TM gap above band 6 of a rectangular photonic crystal of round rods, with plane group p2mm

Light in the plane of an infinite crystal obeys −∇²E = (2πν)² εE, for the field perpendicular to the plane, where ν is 1 over the vacuum wavelength. The cell is spanned by perpendicular vectors of lengths 1 and 0.8. With centres in fractional coordinates, ε = 6 in discs of radius 0.09 centred at (0.2, 1/4), (0.2, 3/4), (0.8, 1/4) and (0.8, 3/4); ε = 6 in discs of radius 0.07 centred at (1/2, 0.2) and (1/2, 0.8); and ε = 1 elsewhere. Bound max ν₆(k) and min ν₇(k) over the Brillouin zone.

Bounds, including that on |k|, are rounded outwards (lower ones down, upper ones up). So are the percentages that bound gap/midgap, which come from the printed bounds on ν.

Wave vectors are listed in the reciprocal basis, so exp(2πi G·r) is periodic for integers G = (h, j), and |G|² = h² + 1.5625j². The discs fill f = 4×π×0.09²/0.8 ≈ 0.12723 and 2×π×0.07²/0.8 ≈ 0.03848 of the cell. So ε has mean 1.829 and Fourier coefficients 5 × Σ f F S, where F = 2J₁(x)/x at x = 2π|G| × radius, and S is the mean of exp(−2πi G·r) over the centres. These are the first few, with each entry calculated from unrounded values:

G | G² | x | F | S | coefficient
(1, 0) | 1 | 0.57, 0.44 | 0.961, 0.976 | 0.309, −1 | 0.001
(0, 1) | 1.5625 | 0.71, 0.55 | 0.939, 0.963 | 0, 0.309 | 0.057
(1, 1) | 2.5625 | 0.91, 0.70 | 0.901, 0.939 | 0, −0.309 | −0.056
(2, 0) | 4 | 1.13, 0.88 | 0.848, 0.906 | −0.809, 1 | −0.262
(2, 1) | 5.5625 | 1.33, 1.04 | 0.794, 0.871 | 0, 0.309 | 0.052
(0, 2) | 6.25 | 1.41, 1.10 | 0.770, 0.856 | −1, −0.809 | −0.623
(1, 2) | 7.25 | 1.52, 1.18 | 0.737, 0.835 | −0.309, 0.809 | −0.015

Write [g] for a function's matrix in the kept plane waves. Ritz's method, with [ε], gives upper bounds. By Cauchy–Schwarz, multiplication by a positive g is at least the operator that is [1/g]⁻¹ on those waves and 0 on the rest. Apply that to g = c − ε, with a constant c > 6. The omitted waves then decouple and see ε = c. So replacing [ε] by c − [1/g]⁻¹ gives lower bounds, so long as each omitted wave has |k + G|² ≥ cν².

Symmetry and time reversal leave 1/4 of the zone, a quadrilateral with corners Γ = (0, 0), X = (1/2, 0), Y = (0, 1/2) and S = (1/2, 1/2). There |k| ≤ 0.801, so c = (least omitted |G| − 0.801)²/1.43², rounded down, serves up to ν = 1.43. Where a coarse search puts the edges:

waves | next G² | c | ν₆ at X | ν₇ at Γ | time
15 | 6.25 | 1.41 | ≤ 1.109, no lower bound | ≤ 1.146, no lower bound | 4 ms
47 | 18.0625 | 5.81 | ≤ 1.070, no lower bound | ≤ 1.135, no lower bound | 7 ms
133 | 55.0625 | 21.4 | [1.033, 1.046] | [1.1120, 1.1212] | 44 ms
353 | 140.5625 | 59.7 | [1.0417, 1.0444] | [1.1183, 1.1203] | 0.4 s

With 353 waves, the symmetry points and corners have:

k | vacuum ν² | ν₆ | ν₇
Γ | 0, 1 (×2), 25/16 (×2), 41/16 (×4) | [1.008, 1.012] | [1.118, 1.121]
X | 1/4 (×2), 29/16 (×4), 9/4 (×2) | [1.041, 1.045] | [1.191, 1.194]
Y | 0.39 (×2), 1.39 (×4), 3.52 (×2) | [0.894, 0.897] | [1.344, 1.348]
S | 0.64 (×4), 2.64 (×4) | [0.986, 0.989] | [1.324, 1.328]

The quadratic form is convex in k. So on a triangle, the top Ritz value in the centre's six lowest states is greatest at a corner, and bounds ν₆ from above. Five triangles give ν₆ ≤ 1.0751:

corners | its ν there
Γ, Y, (1/4, 1/4) | 1.0627, 0.9190, 1.0047
Γ, X, (1/4, 1/4) | 1.0332, 1.0751, 1.0144
(1/4, 1/4), Y, S | 1.0054, 0.9178, 1.0326
(1/4, 1/4), X, (1/2, 1/4) | 1.0147, 1.0658, 1.0261
(1/4, 1/4), (1/2, 1/4), S | 1.0114, 1.0269, 1.0001

For ν₇, take the lower-bound form, replace it by its tangent in k at the centre, and add a large penalty, of rank six, on its own six lowest states there. The least eigenvalue is then at most ν₇², and concave in k, so it's least at a corner. Five triangles give ν₇ ≥ 1.0707:

corners | its ν there
Γ, (0, 1/4), (1/4, 1/4) | 1.0707, 1.1998, 1.2107
Γ, X, (1/4, 1/4) | 1.0825, 1.1610, 1.1895
(0, 1/4), Y, (1/4, 1/4) | 1.2026, 1.3302, 1.2121
(1/4, 1/4), Y, S | 1.2090, 1.3218, 1.2835
(1/4, 1/4), X, S | 1.2167, 1.1157, 1.2910

Now bisect the worst cell repeatedly, each half keeping its parent's bound if that is better.

triangles | max ν₆ ≤ | min ν₇ ≥ | gap/midgap ≥ | time
2 + 2 | 1.0916 | 0.9860 | not proved | 0.2 s
5 + 5 | 1.0751 | 1.0707 | not proved | 0.6 s
20 + 20 | 1.0447 | 1.1173 | 6.7% | 2.6 s
80 + 80 | 1.0444 | 1.1183 | 6.8% | 11 s

So 1.0444 < ν < 1.1183 has no TM mode. Conversely ν₆ ≥ 1.0417 at X and ν₇ ≤ 1.1203 at Γ, which encloses both edges and limits the ratio to 7.3%. Before rounding, the cutoff's uncertainty in those two levels makes up nearly all of the enclosures' combined width. Those two Ritz states hold 87% and 28% of their electric energy where ε = 6.

TE modes fill this gap: band 5 runs from below 1.04 at Y to above 1.31 at S.

With 147 waves and other sizes:

radius | max ν₆ | min ν₇
0.075, 0.055 | [1.134, 1.162] | [1.171, 1.183]
0.085, 0.065 | [1.059, 1.080] | [1.131, 1.144]
0.095, 0.075 | [0.998, 1.015] | [1.081, 1.096]
0.105, 0.085 | [0.950, 0.965] | [1.025, 1.042]

Raising ε anywhere lowers every frequency, so 1.08 < ν < 1.081 stays free of TM modes even if each radius errs independently by up to 0.005.